Temple's inequality for a Hulthén potential with exponential terms

(a) A particle in three dimensions has H = −∇² + V with V = −2/(e^r − 1) − 16e^(−2r) (ħ²/2m = 1). E₀ is its lowest energy. Enclose E₀ from the mean and variance of H in simple states, with a proved bound on the next level.
(b) As in (a), with V = −4/(e^r − 1) − 16e^(−2r).
(c) As in (a), with V = −6/(e^r − 1) − 16e^(−2r).

Bounds are rounded outwards (lower ones down, upper ones up), and energy variances are rounded up. Gaps and percentages come from the rounded numbers as printed.

(a) The ground state has no node, so work among s states. On u = rψ, with u(0) = 0, H acts as −u″ + Vu. Put z = 1 − e^(−r) ∈ (0, 1), so that z′ = 1 − z and V = −2/z − 14 + 32z − 16z².

Let E₁ be the bottom of the rest of the spectrum in this sector. The Hulthén potential V₀ = −6/z has levels eₙ = −(6 + (n + 1)²)²/(2n + 2)² while (n + 1)² < 6, and a continuum from −6. Since
  z(V − V₀ − 6) = 4 − 20z + 32z² − 16z³ = 16(1 − z)(z − 1/2)² ≥ 0
min–max gives E₁ ≥ −25/4 + 6 = −1/4.

If E₁ ≥ ρ, then (H − E₀)(H − ρ) ≥ 0, so a state of mean energy η < ρ and variance σ² gives Temple's bounds η − σ²/(ρ − η) ≤ E₀ ≤ η. Take ρ = −1/4.

For u = φ = z e^(−r), (H + 18)u = (1/z + 32z − 16z²)φ. Averaging over the normalized φ², ⟨zⁿ⁺¹⟩/⟨zⁿ⟩ = (n + 3)/(n + 5), so ⟨1/z²⟩ = 6, ⟨1/z⟩ = 2, ⟨z⟩ = 3/5, ⟨z²⟩ = 2/5, ⟨z³⟩ = 2/7 and ⟨z⁴⟩ = 3/14. Then
  (u, (H + 18)u) = ⟨1/z + 32z − 16z²⟩ = 2 + 96/5 − 32/5 = 74/5
  ‖(H + 18)u‖² = ⟨1/z² + 64 − 32z + 1024z² − 1024z³ + 256z⁴⟩ = 6 + 64 − 96/5 + 2048/5 − 2048/7 + 384/7 = 7794/35
so η = −18 + 74/5 = −16/5 and σ² = 7794/35 − (74/5)² = 638/175. Thus E₀ ≥ −16/5 − (638/175)/(−1/4 + 16/5) = −1832/413 > −4.44.

So −4.44 ≤ E₀ ≤ −3.20, a gap of 31% of the binding energy. Numerically (uncertified) E₀ ≈ −3.948. On the same scale the lower bound misses it by 12%, and the upper by 19%. Weinstein's η − σ, which is first order in σ, gives only E₀ ≥ −5.11 for this state.

(b) Put z = 1 − e^(−r) ∈ (0, 1), so that z′ = 1 − z and V = −4/z − 12 + 32z − 16z².

The Hulthén potential V₀ = −8/z has levels eₙ = −(8 + (n + 1)²)²/(2n + 2)² while (n + 1)² < 8, and a continuum from −8. Since
  z(V − V₀ − 8) = 4 − 20z + 32z² − 16z³ = 16(1 − z)(z − 1/2)² ≥ 0
min–max gives E₁ ≥ −9 + 8 = −1.

Take ρ = −1.

For u = φ = z e^(−2r), (H + 21)u = (1/z + 32z − 16z²)φ. Averaging over the normalized φ², ⟨zⁿ⁺¹⟩/⟨zⁿ⟩ = (n + 3)/(n + 7), so ⟨1/z²⟩ = 15, ⟨1/z⟩ = 3, ⟨z⟩ = 3/7, ⟨z²⟩ = 3/14, ⟨z³⟩ = 5/42 and ⟨z⁴⟩ = 1/14. Then
  (u, (H + 21)u) = ⟨1/z + 32z − 16z²⟩ = 3 + 96/7 − 24/7 = 93/7
  ‖(H + 21)u‖² = ⟨1/z² + 64 − 32z + 1024z² − 1024z³ + 256z⁴⟩ = 15 + 64 − 96/7 + 1536/7 − 2560/21 + 128/7 = 3803/21
so η = −21 + 93/7 = −54/7 and σ² = 3803/21 − (93/7)² = 674/147. Thus E₀ ≥ −54/7 − (674/147)/(−1 + 54/7) = −1184/141 > −8.40.

So −8.40 ≤ E₀ ≤ −7.71, a gap of 8.6% of the binding energy. Numerically (uncertified) E₀ ≈ −8.002. On the same scale the lower bound misses it by 5.0%, and the upper by 3.6%. Weinstein's η − σ, which is first order in σ, gives only E₀ ≥ −9.86 for this state.

(c) Put z = 1 − e^(−r) ∈ (0, 1), so that z′ = 1 − z and V = −6/z − 10 + 32z − 16z².

The Hulthén potential V₀ = −9/z has levels eₙ = −(9 + (n + 1)²)²/(2n + 2)² while (n + 1)² < 9, and a continuum from −9. Since
  z(V − V₀ − 29/4) = 3 − 69z/4 + 32z² − 16z³ = (z − 3/8)²(20 − 16z) + 3/16 ≥ 0
min–max gives E₁ ≥ −169/16 + 29/4 = −53/16.

Take ρ = −53/16.

For u = φ = z e^(−3r), (H + 26)u = (1/z + 32z − 16z²)φ. Averaging over the normalized φ², ⟨zⁿ⁺¹⟩/⟨zⁿ⟩ = (n + 3)/(n + 9), so ⟨1/z²⟩ = 28, ⟨1/z⟩ = 4, ⟨z⟩ = 1/3, ⟨z²⟩ = 2/15, ⟨z³⟩ = 2/33 and ⟨z⁴⟩ = 1/33. Then
  (u, (H + 26)u) = ⟨1/z + 32z − 16z²⟩ = 4 + 32/3 − 32/15 = 188/15
  ‖(H + 26)u‖² = ⟨1/z² + 64 − 32z + 1024z² − 1024z³ + 256z⁴⟩ = 28 + 64 − 32/3 + 2048/15 − 2048/33 + 256/33 = 8996/55
so η = −26 + 188/15 = −202/15 and σ² = 8996/55 − (188/15)² < 6.48. Thus E₀ ≥ −202/15 − 6.48/(−53/16 + 202/15) > −14.11.

So −14.11 ≤ E₀ ≤ −13.46, a gap of 4.8% of the binding energy. Numerically (uncertified) E₀ ≈ −13.567. On the same scale the lower bound misses it by 4.0%, and the upper by 0.79%. Weinstein's η − σ, which is first order in σ, gives only E₀ ≥ −16.02 for this state.